Moment hierarchy for the spin-1 Heisenberg model on the J₁–J₂ triangular lattice, J = (1, 1)

Spins 1 sit on the infinite J₁–J₂ triangular lattice. Its 2D cell has one site (A), and A(1,0) is A shifted by (1,0) cells. Each cell's six bonds form two symmetry classes:
class 1, J₁ = 1: A–A(1,0), A–A(0,1), A–A(1,−1) (first neighbours, making a connected net)
class 2, J₂ = 1: A–A(1,1), A–A(2,−1), A–A(1,−2) (second neighbours, making separate nets)
H = Σ J Sᵢ·Sⱼ counts each bond once, with ħ = 1. Bound the ground-state energy per site, e.

Bounds and proved ranges are rounded outwards (lower ends down, upper ends up), and a tiny safety margin can shift even round values. Gaps and percentages come from the printed numbers.

Let c₁, c₂ be the means of ⟨S·S⟩ over each class. Then e = 3c₁ + 3c₂. Adding angular momenta shows 3c₁ + 3c₂ ≥ −4 on a tetrahedron (A, A(1,0), A(0,−1), A(−1,1)). Multiplying by 1 gives e ≥ −4.0000.

Any state bounds e from above. These repeat a unit along the given cell vectors, perhaps with commuting or disjoint gates on top, so that interval arithmetic can evaluate them on the infinite lattice.
optimized unit | repeated by | e ≤
two unentangled spins | (1,0) (1,−2) | −2 + 10⁻⁶
two spins with 12 commuting gates exp(−iθSᶻSᶻ), one a bond, in local axes | (1,0) (1,−2) | −2.3211
one 10-site cluster | (4,−2) (1,2) | −2.2113
one 10-site and one 8-site cluster joined by six 3-site gates | (4,−2) (1,4) | −2.3022

The matrix ⟨P†Q⟩ over any list of operators is positive semidefinite in every state. A ground state averaged over symmetries keeps its energy, so entries can be equated under translations and 12 point operations, and many vanish or coincide by spin symmetries and time reversal. Optimizing over the remaining entries, or moments, is a semidefinite program, whose dual certificate is verified in interval arithmetic. The list is centred on A, with 1 included, and reach is the sum of an operator's sites' distances from the centre, in bonds. For example, with A, A(1,0), A(1,1) as sites 0 to 2, the matrix's real part, summed over components, includes
P \ Q | S₀ | S₁ | S₂ | iS₀×S₁ | iS₀×S₂
S₀ | 2 | c₁ | c₂ | −c₁ | −c₂
S₁ | c₁ | 2 | c₁ | c₁ | 0
S₂ | c₂ | c₁ | 2 | 0 | c₂
iS₀×S₁ | −c₁ | c₁ | 0 | 4 − c₁ − ⟨(S₀·S₁)²⟩ | 2c₁ − Re⟨(S₀·S₁)(S₀·S₂)⟩
iS₀×S₂ | −c₂ | 0 | c₂ | 2c₁ − Re⟨(S₀·S₁)(S₀·S₂)⟩ | 4 − c₂ − ⟨(S₀·S₂)²⟩

rung | operators added (how many) | moments | e ≥ | relative gap to −2.3211 | uncertified c₁, c₂ | seconds
1 | Sᵢ to reach 1 (13) | 6 | −4.0001 | 72% | −0.67, −0.67 | <0.1
2 | Sᵢ to reach 3 (91) | 36 | −4.0001 | 72% | −0.67, −0.67 | <0.1
3 | Sᵢ·Sⱼ on bonds to reach 4 (192) | 263 | −4.0001 | 72% | −0.67, −0.67 | 0.5
4 | Sᵢ×Sⱼ on bonds to reach 3 (114) | 485 | −2.7069 | 17% | −0.41, −0.49 | 1
5 | rank-2 SᵢSⱼ on bonds to reach 3 (114) | 485 | −2.7069 | 17% | −0.41, −0.49 | 1
6 | products of spins two steps apart to reach 2 (198) | 1282 | −2.5254 | 8.8% | −0.33, −0.51 | 5
7 | Sᵢ to reach 5 (241); Sᵢ·Sⱼ on bonds to reach 6 (450); Sᵢ×Sⱼ on bonds to reach 4 (192); rank-2 SᵢSⱼ on bonds to reach 6 (450) | 3929 | −2.5061 | 8.0% | −0.34, −0.50 | 130
Rank 2 is the symmetric traceless part of the tensor product, and pairs two steps apart get all three products. Here and below, a list inherits the bound of any list that it contains, where that is higher than its own solve gave.

Starting from rung 6's −2.5254, each group of operators is either dropped or extended by one shell, and the extensions' gains were used to choose rung 7:
operators | e ≥ if dropped | next reach (how many) | moments | e ≥ if extended
Sᵢ | −3.3205 | 4 (157) | 1306 | −2.5129
Sᵢ·Sⱼ on bonds | −2.6266 | 5 (324) | 1652 | −2.5254
Sᵢ×Sⱼ on bonds | −2.6269 | 4 (192) | 1737 | −2.5243
rank-2 SᵢSⱼ on bonds | −2.5255 | 4 (192) | 1737 | −2.5254
products of spins two steps apart | −2.7069 | 3 (666) | 2822 | −2.5231
Dropping Sᵢ costs most, 0.7951 or 389% of that rung's gap. Of the extensions that were run, that of Sᵢ gains most, 0.0125 or 6.1% of that rung's gap. Adding Sᵢ×Sⱼ on bonds gained 1.2932 at first, but only 0.1015 of that is lost by dropping them now.

Rung 7 raises the −4.0000 worked out above to −2.5061, with a separate certificate that isn't printed. So −2.5061 ≤ e ≤ −2.3211, which is 0.3211 to 0.5061 below the unentangled state's −2. Minimizing and maximizing a mean under rung 6 and e ≤ −2.3211 bounds it too.
symmetry-averaged mean | rung 7, uncertified | best trial state | proved range
c₁ | −0.337 | −0.371 | −0.473 to −0.145
c₂ | −0.498 | −0.403 | −0.629 to −0.301
S·S on A–A(2,0) (2 steps) | 0.699 | not run | 0.216 to 0.989
S·S on A–A(2,1) (2 steps) | −0.132 | not run | −0.364 to 0.137
S·S on A–A(3,1) (3 steps) | −0.412 | not run | −0.634 to −0.008
S·S on A–A(4,0) (3 steps) | 0.241 | not run | ≥ −0.533
S·S on A–A(5,0) (4 steps) | 0.557 | not run | not run

At other values of J₂, rung 6 and a state with commuting gates, its repeating unit and angles chosen afresh for each row, give these bounds, beside the rung's uncertified means:
J₂ | e ≥ | e ≤ | relative gap | c₁ | c₂ | S·S on A–A(2,0)
0.25 | −1.6667 | −1.5362 | 8.5% | −0.51 | −0.17 | 0.72
0.5 | −1.8778 | −1.7576 | 6.8% | −0.45 | −0.35 | 0.87
0.75 | −2.1727 | −2.0269 | 7.2% | −0.40 | −0.43 | 0.85
1.25 | −2.9242 | −2.6305 | 11% | −0.29 | −0.55 | 0.59
1.5 | −3.3472 | −2.9821 | 12% | −0.25 | −0.58 | 0.52
2 | −4.2370 | −3.7588 | 13% | −0.20 | −0.61 | 0.41